The lowest band of a two-dimensional electron in a reversing magnetic field

H = −∂²/∂x² + (−i∂/∂y − A(x))² acts in the continuum plane. The field B = A′ is 2 for x < 0, −2 for 0 < x < 1.5, −0.5 for 1.5 < x < 3.5 and 1 for x > 3.5, and A(0) = 0. Enclose E, the bottom of the spectrum.

Bounds are rounded outwards (lower ones down, upper ones up), and the least values of G and the parabolas' minima are rounded down. Gaps come from the printed numbers.

Here A = 2x, −2x, −½x − 2.25 and x − 7.5 in turn. For ψ = e^(iky)f(x), the potential for f is (A − k)², with lowest level E(k). The commutator of the two velocities gives H ≥ B ≥ −2. Keeping some kinetic energy, H ≥ −0.99∂²/∂x² + 0.1B, a potential with steps 0.2, −0.2, −0.05 and 0.1 whose spectrum starts above 0.039.

From above, take f = −11 + 24x − 4x² on 0.5 < x < 5.5, and 0 elsewhere.
x | ∫f² | ∫f′² | ∫Af² | ∫A²f²
0.5 to 1.5 | 1448/15 | 784/3 | −3568/15 | 63176/105
1.5 to 3.5 | 15616/15 | 224/3 | −11104/3 | 277952/21
3.5 to 5.5 | 7936/15 | 992/3 | −9024/5 | 656128/105
The best k is ⟨A⟩ ≈ −3.4464, with energy 0.4000 + 12.0518 − 11.8777, so E ≤ 0.575.

At k = −3.5, for any continuous F, expanding ∫(f′ + Ff)² ≥ 0 bounds E(k) by the least of G = F′ − F² + (A + 3.5)².
x | F | G | least
below 0 | 0.78 + 0.8x | 12.4416 + 12.752x + 3.36x² | 0.342
0 to 0.5 | 0.78 − 4.16x | 7.4816 − 7.5104x − 13.3056x² | 0.400
0.5 to 1 | −1.26 − 0.08x | 10.5824 − 14.2016x + 3.9936x² | 0.374
1 to 1.5 | −2.22 + 0.88x | 8.2016 − 10.0928x + 3.2256x² | 0.320
1.5 to 2 | −2.22 + 0.88x | −2.4859 + 2.6572x − 0.5244x² | 0.320
2 to 2.5 | −1.42 + 0.48x | 0.0261 + 0.1132x + 0.0196x² | 0.330
2.5 to 3 | −1.22 + 0.4x | 0.4741 − 0.274x + 0.09x² | 0.351
3 to 3.5 | −0.86 + 0.28x | 1.1029 − 0.7684x + 0.1716x² | 0.342
3.5 to 4 | −1.42 + 0.44x | 14.4236 − 6.7504x + 0.8064x² | 0.324
4 to 4.5 | −1.58 + 0.48x | 13.9836 − 6.4832x + 0.7696x² | 0.329
4.5 to 5 | −1.4 + 0.44x | 14.48 − 6.768x + 0.8064x² | 0.353
above 5 | −4.2 + x | −0.64 + 0.4x | 1.360
So E(−3.5) ≥ 0.320, against an uncertified estimate of 0.483.

Outside −8 ≤ k ≤ 4, |A − k| ≥ 4 for 0 ≤ x ≤ 3.5. Any zero of A − k then has 2.5 magnetic lengths of uniform field on each side. Cut out with Neumann ends, that oscillator starts above 0.98|B|, and the potential is higher everywhere else, so E(k) ≥ 0.98. In between, E(k) − k² is a minimum of functions linear in k, so it's concave and lies above its chords. Fine step potentials bound E(k) at each node:
k | E(k) ≥ | parabola below E back to the last node (rounded) | its minimum
−8 | 1.999 | – | –
−6.5 | 1.999 | k² + 14.5000k + 53.9990 | 1.436 at −7.25
−5 | 1.999 | k² + 11.5000k + 34.4990 | 1.436 at −5.75
−3.7 | 0.527 | k² + 7.5677k + 14.8375 | 0.519 at −3.78
−3.3 | 0.498 | k² + 6.9275k + 12.4688 | 0.471 at −3.46
−2.8 | 0.740 | k² + 6.5840k + 11.3352 | 0.497 at −3.29
−2 | 0.993 | k² + 5.1163k + 7.2255 | 0.681 at −2.56
−1.3 | 0.999 | k² + 3.3086k + 3.6101 | 0.873 at −1.65
−0.5 | 0.999 | k² + 1.8000k + 1.6490 | 0.839 at −0.90
0.2 | 0.999 | k² + 0.3000k + 0.8990 | 0.876 at −0.15
1 | 0.999 | k² − 1.2000k + 1.1990 | 0.839 at 0.60
1.8 | 0.999 | k² − 2.8000k + 2.7990 | 0.839 at 1.40
2.5 | 0.999 | k² − 4.3000k + 5.4990 | 0.876 at 2.15
3.2 | 0.999 | k² − 5.7000k + 8.9990 | 0.876 at 2.85
4 | 0.999 | k² − 7.2000k + 13.7990 | 0.839 at 3.60
The weakest stretch, −3.7 to −3.3, gives E ≥ 0.471.

Finite elements at k = −3.455 give E ≤ 0.481162. Adding nodes where the bound is weakest, with each E(k) bounded to five places:
nodes | weakest k | lower | gap/max abs(B) | seconds
2 | −1.96 | −35 | 18 | 1
4 | −4.92 | −7.6 | 4.0 | 2
7 | −3.33 | −0.8 | 0.64 | 3
11 | −1.25 | 0.434 | 0.024 | 4
16 | −3.44 | 0.4789 | 0.0011 | 6
18 | −3.45 | 0.481097 | 3.3e-5 | 6
With 18 nodes, the parabolas stay above the unrounded upper bound outside [−3.5, −3.44], so any minimizing k lies there.

At k = −3.455, ⟨x⟩ ≈ 3.13, ⟨(A − k)²⟩ ≈ 0.185 and E″ ≈ 1.5, and the regions hold 3.0e-5, 0.03679, 0.60901 and 0.35417 of the state (uncertified). The band dips at least 0.518 below the bulk Landau level 1.